Lehmann's bounds on four ³A′ levels of BHeH⁶⁺ (isosceles triangle with apex angle 90°, R = 1 bohr)

Two electrons move in the continuum around fixed nuclei: B and He are each a distance R from H, at an angle of 90°, where R = 1. In atomic units Ĥ = h₁ + h₂ + 1/r₁₂, with h = −∇²/2 − 5/r_B − 1/r_H − 2/r_He. Energies omit the nuclear repulsion, 2/1 + 5/1 + 10/1.4142 ≈ 14.071. The point group is Cs, with B at (0.45, 0, 0), H at (−0.38, −0.55, 0) and He at (−0.94, 0.28, 0). In the sector ³A′ (totally symmetric), the levels are E₀ ≤ E₁ ≤ …, with each multiplet counted once. Enclose the lowest few together.

Energy bounds are rounded outwards (lower ones and ρ down, upper ones up), and certified gaps are rounded up. Heights above E₀ and their percentages come from the printed bounds.

The states of h below −2.6 are counted by the eigenvalues above 1 of its Birman–Schwinger kernel. Expanding that in 1518 Sturmians, with a bound on the rest, shows that eigenvalue number 14 is at most 0.971, so there are only 13: 9×a′ + 4×a″. Gaussian orbitals |i⟩ approximate those, and 8×a′ + 3×a″ more allow for correlation. Bounds on their residuals prove h ≥ Σ eᵢ|i⟩⟨i| − 2.6(1 − P), where P projects on all 24. These are the main ones used below, with their radius about the centre of charge, their mean inverse distance from each kind of centre (which shows where they sit) and their e:

orbital | √⟨r²⟩ | ⟨1/r_B⟩ | ⟨1/r_H⟩ | ⟨1/r_He⟩ | e
1a′ | 0.558 | 4.99 | 1.01 | 0.71 | −14.934
2a′ | 0.909 | 1.11 | 1.47 | 1.71 | −7.075
3a′ | 1.02 | 1.23 | 1.27 | 0.94 | −5.605
4a′ | 1.4 | 1.33 | 0.68 | 0.54 | −4.776
5a′ | 1.2 | 1.15 | 0.90 | 1.47 | −4.544
6a′ | 1.4 | 0.87 | 1.04 | 0.84 | −3.637
7a′ | 1.9 | 0.66 | 0.70 | 0.72 | −3.197
8a′ | 1.7 | 0.70 | 0.72 | 0.61 | −3.046

Without repulsion a configuration has its bare energy, the sum of its e. A state with an electron outside P is only known to lie above −14.934 − 2.6 = −17.534, a ceiling on every bound from these orbitals. Bazley's projection restores part of the repulsion: by Cauchy–Schwarz, 1/r₁₂ is at least the operator that is (Q r₁₂ Q)⁻¹ on a set Q of configurations and 0 elsewhere, so that replacement lowers every level.

Alone in Q, a configuration is lifted by 1/⟨r₁₂⟩, which is less than its true ⟨1/r₁₂⟩, while the others stay at their bare energies. The lowest few are:

sector | configuration | bare | ⟨r₁₂⟩ | bare + 1/⟨r₁₂⟩ | ⟨1/r₁₂⟩
³A′ | 1a′ 2a′ | −14.934 − 7.075 = −22.009 | 1.193 | −21.17 | 0.971
³A′ | 1a′ 3a′ | −14.934 − 5.605 = −20.539 | 1.077 | −19.61 | 1.11
³A′ | 1a′ 4a′ | −14.934 − 4.776 = −19.710 | 1.106 | −18.81 | 1.09
³A′ | 1a′ 5a′ | −14.934 − 4.544 = −19.478 | 1.317 | −18.72 | 0.961
³A′ | 1a′ 6a′ | −14.934 − 3.637 = −18.571 | 1.506 | −17.91 | 0.817
³A′ | 1a′ 7a′ | −14.934 − 3.197 = −18.131 | 1.929 | −17.61 | 0.621
³A′ | 1a′ 8a′ | −14.934 − 3.046 = −17.980 | 1.653 | −17.38 | 0.701

That projection supplies a ρ ≤ Eₙ. Take the lowest n Ritz functions ψ of K correlated Gaussians, with upper bounds λ and residuals r = (Ĥ − λ)ψ. If their matrix of (Ĥ − x)(Ĥ − ρ) has k negative eigenvalues, then at least k levels lie between x and ρ, so Eₙ₋ₖ > x. That is Lehmann's bound. Even with half its kinetic energy, h is certified to stay above −30. So with T the electrons' kinetic energy and any s > 0, Ĥ + c ≥ (T + s)/2 for c = 60 + s/2. Dividing the product by Ĥ + c gives a weighted bound, in which (ρ + c)μ takes the place of ‖r‖² when x is near λ, for a certified μ ≥ 2⟨r|(T + s)⁻¹|r⟩. For comparison, "one by one" estimates the gap from applying that to single functions from the top down, each taking as its ρ the better of the result for the level above and Bazley's bound on it.

³A′ has 17·16/2 (a′⊗a′) + 7·6/2 (a″⊗a″) = 157 configurations. With Q made from the lowest orbitals:

orbitals | size of Q | E₀ ≥ | E₁ ≥ | E₂ ≥ | E₃ ≥ | E₄ ≥
2 | 1 | −21.171 | −20.539 | −19.710 | −19.478 | −18.571
3 | 3 | −21.169 | −19.710 | −19.602 | −19.478 | −18.571
6 | 10 | −21.135 | −19.595 | −18.802 | −18.647 | −18.571
9 | 22 | −21.123 | −19.580 | −18.798 | −18.645 | −17.980
13 | 42 | −21.122 | −19.558 | −18.796 | −18.644 | −17.878
18 | 88 | −21.101 | −19.545 | −18.738 | −18.572 | −17.824
24 | 157 | −21.086 | −19.497 | −18.717 | −18.545 | −17.809

Take n = 4, ρ = −17.809, s = 20 and c = 70. In brackets is each Ritz value's gap to its weighted lower bound, with both rounded outwards:

K | λ₀ | λ₁ | λ₂ | λ₃ | seconds
8 | −20.462 (no bound) | −18.869 (no bound) | −18.151 (no bound) | −17.689 (no bound) | 0.1
16 | −20.886 (19.234) | −19.218 (11.506) | −18.535 (9.176) | −18.259 (6.871) | 0.3
32 | −21.025 (3.922) | −19.403 (3.539) | −18.644 (3.584) | −18.448 (3.677) | 0.8
64 | −21.061 (0.194) | −19.463 (0.698) | −18.679 (1.351) | −18.496 (0.784) | 2.1
128 | −21.066 (0.039) | −19.473 (0.096) | −18.685 (0.116) | −18.507 (0.260) | 6.7
256 | −21.0671 (0.0062) | −19.474 (0.019) | −18.686 (0.023) | −18.508 (0.051) | 23

At K = 256, the certified gaps compare with the estimates from the matrix's diagonal alone:

level | ‖r‖²/(ρ − λ) | unweighted gap | μ(ρ + c)/(ρ − λ) | weighted gap | one by one
E₀ | 7.81/3.2581 ≈ 2.4 | 9.9 | 0.000377·52.191/3.2581 ≈ 0.0060 | 0.0062 | 0.012
E₁ | 8.03/1.665 ≈ 4.8 | 8.6 | 0.000577·52.191/1.665 ≈ 0.018 | 0.019 | 0.039
E₂ | 8.22/0.877 ≈ 9.4 | 5.7 | 0.000372·52.191/0.877 ≈ 0.022 | 0.023 | 0.14
E₃ | 8.61/0.699 ≈ 12 | 5.0 | 0.000674·52.191/0.699 ≈ 0.050 | 0.051 | 0.050

Unweighted, λ − ‖r‖²/(ρ − λ) is lower for the top function (about −30.51) than for the first (−23.47), and counting down from ρ gives the lowest bound to E₀.

level | leading configurations (uncertified) | best enclosure | height above E₀
E₀ | 1a′ 2a′ 98% | [−21.0733, −21.0671] | —
E₁ | 1a′ 3a′ 97% | [−19.493, −19.474] | [1.5741, 1.5993] (±0.79%)
E₂ | 1a′ 4a′ 87%, 1a′ 5a′ 11% | [−18.709, −18.686] | [2.3581, 2.3873] (±0.62%)
E₃ | 1a′ 5a′ 86%, 1a′ 4a′ 11% | [−18.545, −18.508] (Bazley's) | [2.5221, 2.5653] (±0.85%)